Free energy of a sixteen-vertex model on the square lattice

Each edge of the infinite square lattice is empty (0) or carries a bond (1). A vertex has Boltzmann weight 1 with two bonds at a right angle or three bonds; 2 with four bonds; and is otherwise forbidden. Bound κ = lim Z^(1/N), where Z sums these weights on a rectangle of N vertices, with the outgoing edges free. The free energy per vertex is −kT ln κ.

Bounds are rounded outwards (lower ones down, upper ones up). Gaps and percentages come from the printed numbers.

Let λₙ and μₙ be the growth factors of Z per row on an open strip and on a cylinder, with rows of n vertices. Building Z column by column instead uses a matrix S that is symmetric, because the weights are mirror symmetric. Rayleigh's principle for S, with half of a strip as trial vector, gives κ^(n−m) ≥ λₙ/λₘ for even m < n, and tr Sⁿ gives κⁿ ≤ μₙ for even n (Calkin–Wilf).

Each growth factor is the top eigenvalue of a transfer matrix T, in which a row stands for the n edges that lead to the next. Rows equivalent under spatial symmetry form one class. Entry (i, j) sums the weights of all rows of class j that can follow one of class i. Rows that are forbidden, or that nothing can follow, are left out.

With no vertices a row is one free edge, so λ₀ = 2.
Strip of 1, on 0, 1: T = [0 3; 3 4], so λ₁ = 2 + √13 ≈ 5.6056.
Strip of 2, on 00, 01, 11: T = [0 0 5; 0 5 7; 5 14 10] has the characteristic factor x³ − 15x² − 73x + 125, so λ₂ ≈ 18.569.
Cylinder of 2, joined both ways round, on 00, 01, 11: T = [0 0 3; 0 3 4; 3 8 6] has the characteristic factor x³ − 9x² − 23x + 27, so μ₂ ≈ 10.885.
Strip of 3, on 000, 001, 010, 011, 101, 111: T = [0 0 0 0 0 8; 0 0 0 8 0 11; 0 0 0 0 8 12; 0 8 0 12 11 17; 0 0 8 22 0 15; 8 22 12 34 15 24] maps (8, 15, 16, 31, 29, 59) to (472, 897, 940, 1814, 1695, 3491), so 1695/29 ≤ λ₃ ≤ 897/15. Numerically, λ₃ ≈ 58.930.
Cylinder of 3, on 000, 001, 011, 111: T = [0 0 0 4; 0 0 4 6; 0 4 12 9; 4 18 27 14] maps (1, 2, 4, 8) to (32, 64, 128, 260), so 32 ≤ μ₃ ≤ 260/8. Numerically, μ₃ ≈ 32.258.
Strip of 4, on 0000, 0001, 0010, 0011, 0101, 0110, 0111, 1001, 1011, 1111: T = [0 0 0 0 0 0 0 0 0 13; 0 0 0 0 0 0 13 0 0 18; 0 0 0 0 0 0 0 0 13 19; 0 0 0 13 0 0 19 0 18 27; 0 0 0 0 13 0 19 0 18 26; 0 0 0 0 0 0 0 13 38 29; 0 13 0 19 19 0 29 18 53 41; 0 0 0 0 0 13 36 0 0 25; 0 0 13 18 18 19 53 0 25 37; 13 36 38 54 52 29 82 25 74 58] maps (18, 34, 35, 68, 66, 70, 135, 65, 128, 260) to (3380, 6435, 6604, 12773, 12487, 13249, 25517, 12270, 24172, 49169), so 3380/18 ≤ λ₄ ≤ 13249/70. Numerically, λ₄ ≈ 188.96.
Cylinder of 4, on 0000, 0001, 0011, 0101, 0111, 1111: T = [0 0 0 0 0 7; 0 0 0 0 7 10; 0 0 7 0 20 15; 0 0 0 7 20 14; 0 7 20 10 44 22; 7 40 60 28 88 34] maps (11, 21, 42, 40, 82, 165) to (1155, 2224, 4409, 4230, 8625, 17383), so 4409/42 ≤ μ₄ ≤ 2224/21. Numerically, μ₄ ≈ 105.28.

Each eigenvalue lies between a Rayleigh quotient and the largest ratio (Tv)ᵢ/vᵢ of a positive vector (Collatz–Wielandt), and what follows uses those enclosures unrounded, or the exact values. The table skips some odd n, takes the best m, and gives the least gap so far in ln κ over the estimated entropy, Δ ≈ 0.886 per vertex.
n | m | κ ≥ | κ ≤ | gap/Δ | time
1 | 0 | 2.8027 | – | – | <0.01 s
2 | 0 | 3.0470 | 3.2993 | 9.0% | <0.01 s
3 | 2 | 3.1736 | – | 4.4% | <0.01 s
4 | 2 | 3.1900 | 3.2032 | 0.47% | <0.01 s
5 | 4 | 3.1984 | – | 0.17% | <0.01 s
6 | 4 | 3.19945 | 3.20019 | 0.026% | <0.01 s
8 | 6 | 3.200020 | 3.200063 | 0.0015% | <0.01 s
10 | 8 | 3.2000539 | 3.2000565 | 9.2×10⁻⁵% | <0.01 s
12 | 10 | 3.20005596 | 3.20005611 | 5.3×10⁻⁶% | 0.03 s
14 | 12 | 3.2000560855 | 3.2000560940 | 3.0×10⁻⁷% | 0.1 s

Parity matters here: λ₂/λ₁ = 3.313 exceeds κ and μ₃^(1/3) = 3.183 is below κ. In ln κ, the row n = 4 lies 0.36% of Δ below the best lower bound and 0.11% above the best upper one, whereas the naive λ₄^(1/4) = 3.708 lies 17% above the upper.

Altogether 1.1631683363 ≤ ln κ ≤ 1.1631683391. Averaging each vertex weight independently, like Pauling, gives κ ≈ 4 × 10/16 = 2.5000, whose logarithm lies 28% of Δ below the lower bound.